Do 3dδ and 4dσ cross in FN¹⁵⁺?

An electron in ℝ³ has H = −½Δ − 9/r_A − 7/r_B in atomic units, with A and B fixed R apart. In ξ = (r_A+r_B)/R and η = (r_B−r_A)/R, the level 3dδ has axial angular momentum m = 2, no node in ξ and no node in η, and 4dσ has m = 0, one node in ξ and 2 nodes in η (the names are those of the united atom). Are their energies E(R) ever equal?

Bounds are rounded outwards (lower ones down, upper ones up). The column "apart by at least" and the percentage come from the printed bounds.

3dδ starts from charge 16's 3d as −128/9 + (512/45)R². At large R, 3dδ becomes A's n = 3 parabolic state with n₁ = 0, n₂ = 0, at −9/2. There it is about −9/2 − 7/R + 28/(9R³) − 833/(162R⁴).
4dσ starts from charge 16's 4d as −8 − (24/5)R². 2sσ, 3pσ and 4dσ never cross, so at large R they end at −81/8 (n = 2 on A), −49/8 (n = 2 on B) and −9/2 (n = 3 on A), 4dσ with parabolic numbers n₁ = 1, n₂ = 1. There it is about −9/2 − 7/R + 28/(9R³) − 6.503/R⁴.
These series put 3dδ lower at small R and 4dσ lower at large R.

With E = −2p²/R², 2r_Ar_B(H−E) is the sum of X = −∂(ξ²−1)∂ + m²/(ξ²−1) + p²(ξ²−1) − 16Rξ on ξ > 1 and Y = −∂(1−η²)∂ + m²/(1−η²) + p²(1−η²) − 2Rη on |η| < 1. 3dδ pairs X's lowest eigenvalue α with Y's lowest β, and 4dσ the second with the third. As α + β grows with p and vanishes at the level, a level is above a trial energy exactly when its α + β > 0 there. On Laguerre and Legendre series, X and Y are diagonal plus a sum of squares. Dropping the squares beyond a cut gives exact floors under α and β, and zeroing the coefficients beyond it gives ceilings.
At R = 1.3 and p = 2.8, 3dδ has α ≤ −12.6 and β ≤ 12.4, so α + β ≤ −0.2; 4dσ has α ≥ −10.2 and β ≥ 10.3, so α + β ≥ 0.1. So 3dδ < −2(2.8/1.3)² < 4dσ.
At R = 2 and p = 3.98, 3dδ has α ≥ −17.75 and β ≥ 17.89, so α + β ≥ 0.14; 4dσ has α ≤ −15.42 and β ≤ 15.34, so α + β ≤ −0.08. So 4dσ < −2(3.98/2)² < 3dδ.
Hence they cross between 1.3 and 2. At 2, cuts at N Laguerre and L Legendre terms give:
N | L | 4dσ | 3dδ | apart by at least | time
3 | 4 | [−8.55, −7.62] | [−8.49, −7.86] | overlap | 6 ms
3 | 6 | [−8.13, −7.92] | [−7.89, −7.88] | 0.03 | 5 ms
3 | 8 | [−7.959, −7.939] | [−7.881, −7.880] | 0.058 | 5 ms
4 | 8 | [−7.9461, −7.9436] | [−7.8807, −7.8806] | 0.0629 | 6 ms

Bisecting [1.3, 2], with cuts that enclose each level to 1/30 of their difference before rounding:
R | 3dδ | 4dσ | lower | N, L (each the larger of the two levels')
1.6 | [−8.6440, −8.6439] | [−8.6429, −8.6427] | 3dδ | 4, 9
1.8 | [−8.233, −8.230] | [−8.280, −8.278] | 4dσ | 4, 8
1.7 | [−8.430, −8.428] | [−8.459, −8.457] | 4dσ | 4, 8
1.65 | [−8.535, −8.534] | [−8.550, −8.549] | 4dσ | 4, 9
1.62 | [−8.5996, −8.5995] | [−8.6054, −8.6053] | 4dσ | 4, 9
1.61 | [−8.6217, −8.6216] | [−8.6241, −8.6240] | 4dσ | 4, 9
1.605 | [−8.63278, −8.63275] | [−8.63344, −8.63341] | 4dσ | 4, 9
A crossing lies in [1.6, 1.605], a range of 0.31%. The product RE falls as R grows, by the virial theorem, so the energy there is between 1.605×(−8.6328)/1.6 ≥ −8.660 and 1.6×(−8.6439)/1.605 ≤ −8.616, using long cuts for 3dδ's floor at 1.605 and its ceiling at 1.6.

There, uncertified, 3dδ has kinetic energy 5.06, ⟨ξ⟩ = 1.58 and ⟨η⟩ = 0.29 in its eigenfunctions of X and Y, and 4dσ has 5.63, 1.51 and 0.20, so the slopes differ by 0.57/1.60 ≈ 0.36.

Since RE falls, on a stretch [x, y] the difference 3dδ − 4dσ is at least (y × 3dδ's floor at y − x × 4dσ's ceiling at x)/y:
on [3.9957, 4], (3.9957×6.2287 − 4×6.2208)/4 ≥ 0.00120;
on [3.9914, 3.9957], (3.9914×6.2305 − 3.9957×6.2226)/3.9957 ≥ 0.00119;
on [3.987, 3.9914], (3.987×6.2324 − 3.9914×6.2244)/3.9914 ≥ 0.00112;
on [3.9826, 3.987], (3.9826×6.2343 − 3.987×6.2262)/3.987 ≥ 0.00121;
on [3.9782, 3.9826], (3.9782×6.2362 − 3.9826×6.2281)/3.9826 ≥ 0.00121;
on [3.9738, 3.9782], (3.9738×6.2381 − 3.9782×6.23)/3.9782 ≥ 0.00120;
on [3.9694, 3.9738], (3.9694×6.24 − 3.9738×6.2318)/3.9738 ≥ 0.00129;
on [2, 2.017], (2×7.943 − 2.017×7.854)/2.017 ≥ 0.0220.
With 198 more such stretches, not shown, that excludes a crossing from 2 to 4.